Sums of squares for the gap of a qutrit chain with a matrix-product ground state

On an infinite chain with the states |0⟩, |1⟩, |2⟩, Ω has amplitudes ⋯A(s₁)A(s₂)⋯, where
A(0) = [[1,0], [−1,0]]
A(1) = [[0,1], [1,0]]
A(2) = [[0,0], [1,−1]]
In H = Σhᵢ, each h projects 2 adjacent sites on the kernel of their density matrix in Ω. Bound the bulk gap Δ.

All bounds are rounded outwards (lower ones down, upper ones up). The percentage width comes from the printed bounds, as does the percentage after “at least”, which is rounded down.

The entries of A(s₁)A(s₂) give the 2-site states that occur in Ω:
(1,1): |00⟩ − |10⟩ + |11⟩ + |12⟩
(1,2): |01⟩ − |12⟩
(2,1): −|00⟩ + |10⟩ + 2|20⟩ − |21⟩ − |22⟩
(2,2): −|01⟩ + |11⟩ + |21⟩ + |22⟩
They span 4 of 9 dimensions. Products of length 2 span all 2×2 matrices and 3 sites have exactly 4 zero-energy states. So on any longer stretch those differ only by their end indices, and Ω is the infinite chain's only one. The range of h, split into the parts P that it does not mix, is the orthogonal complement, spanned by these orthogonal vectors (squared norms in brackets):
P₁: φ₁ = |02⟩ (1)
P₂: φ₂ = |00⟩ + |10⟩ (2); φ₃ = |21⟩ − |22⟩ (2); φ₄ = |00⟩ − |01⟩ − |10⟩ − |11⟩ − |12⟩ + |20⟩ (6); φ₅ = |01⟩ − |11⟩ + |12⟩ + |20⟩ + |21⟩ + |22⟩ (6)

The transfer map E(X) = ΣA(s)XA(s)ᵀ is [[1,0,0,1], [−1,0,1,0], [−1,1,0,0], [3,−1,−1,1]] on X₁₁,X₁₂,X₂₁,X₂₂. From (x + 1)x²(x − 3) = 0 its top eigenvalue is λ = 3, with left eigenvector L = [[4,−1], [−1,2]] and right R = [[2,−1], [−1,4]]. The next in modulus is −1, so the correlation length is 0.910.

Upper bound. Superpose, with phases zˣ = e^(ikx), the states in which site x has B in place of A, where B(0) = e₂₁ − e₂₂, B(1) = −4e₁₁ + 4e₂₂, B(2) = −e₁₁ + e₂₁ in matrix units eᵢⱼ. A term of H feels only the copies with B under it, and each φ contributes:
φ | N = ⟨φ|BA + zAB⟩ | tr(N†LNR)/‖φ‖²
φ₁ | −ze₁₁ + (−1+z)e₂₁ + e₂₂ | 32 − 18 cos k
φ₂ | (−4+z)e₁₁ − ze₁₂ − 2e₂₁ | 72 − 42 cos k
φ₃ | −e₁₂ − 2ze₂₁ + (1−4z)e₂₂ | 72 − 42 cos k
φ₄ | (3+2z)e₁₁ + (4−3z)e₁₂ + (3+z)e₂₂ | 81 − 29 cos k
φ₅ | (−1−3z)e₁₁ + (3−4z)e₁₂ + (−2−3z)e₂₂ | 81 − 29 cos k
The sum 338 − 160 cos k, over λ²tr(LR) = 162, is the energy per site: 83/27 at k = π. Copies 0,1,2,3 sites apart overlap by 128/27, −25/9, 25/27, −25/81, and the Fourier sum of all overlaps is the squared norm per site, 353/27. So Δ ≤ 83/353. The single mode Σₓe^(ikx)(Oₓ − ⟨O⟩)Ω with O = |1⟩⟨0| and k = π gives 258/379. Optimizing B on 1, 2, 3, 4, 5 sites (8, 24, 72, 216, 648 parameters, 2 s) gives Δ ≤ 0.232, 0.1901, 0.18909, 0.18904, 0.18904 at k = π.

Lower bounds. Let εₘ be the least nonzero level of m consecutive terms with open ends. Terms more than 1 apart commute, so their products are ≥ 0, and ‖h‖ ≤ 1. Squaring the block and adding its translates, as Knabe did, then gives Δ ≥ (mεₘ − 1)/(m − 1), which no length below makes positive. Gosset and Mozgunov's weights j(m + 1 − j) on the terms give (25/21)(ε₄ − 1/5) at m = 4. More flexibly, a semidefinite program makes Σᵢⱼhᵢhⱼ/(m − |i − j|) − γΣhᵢ/m + Y⊗1 − 1⊗Y ≥ 0 on the block, where Y acts on the excited states of m − 1 terms, within each class of strings that they connect. Over all translates Y cancels and only distant products are missing, so H² ≥ γH and Δ ≥ γ.
m | largest matrix | εₘ ≥ | Gosset–Mozgunov | unknowns in Y | γ | seconds
2 | 27 | 0.1971 | none | 11 | fails (≈ −0.50) | 0.01
3 | 81 | 0.2018 | none | 276 | 0.177 | 0.1
4 | 243 | 0.2003 | 0.000357 | 3003 | 0.18832 | 9

What mattered at m = 3. Each version of that inequality is limited by a worst block state (uncertified), whose products at distance 0, 1, … add up to about the best γ, in units of its energy. With Y = 0 it has 23.6, 52.8, 23.6% of its energy on successive terms, whereas Y forces equal shares.
version | % of its energy in the leading parts of h | products by distance | γ
Y = 0 | P₂: 75, P₁: 25 | 1.000, −1.196, 0.056 | none
no products beyond distance 1 | P₂: 79, P₁: 21 | 1.000, −1.200 | none
full | P₂: 87, P₁: 13 | 1.000, −0.991, 0.168 | 0.177
The best trial state puts 13, 87% of its energy in P₁, P₂.

So 0.18832 ≤ Δ ≤ 0.18904, a width of 0.38% of the upper bound. The level ε₄ exceeds Δ by at least 5.9%. A ring of 9 sites has gap 0.203 (uncertified), but these bounds are for the infinite chain.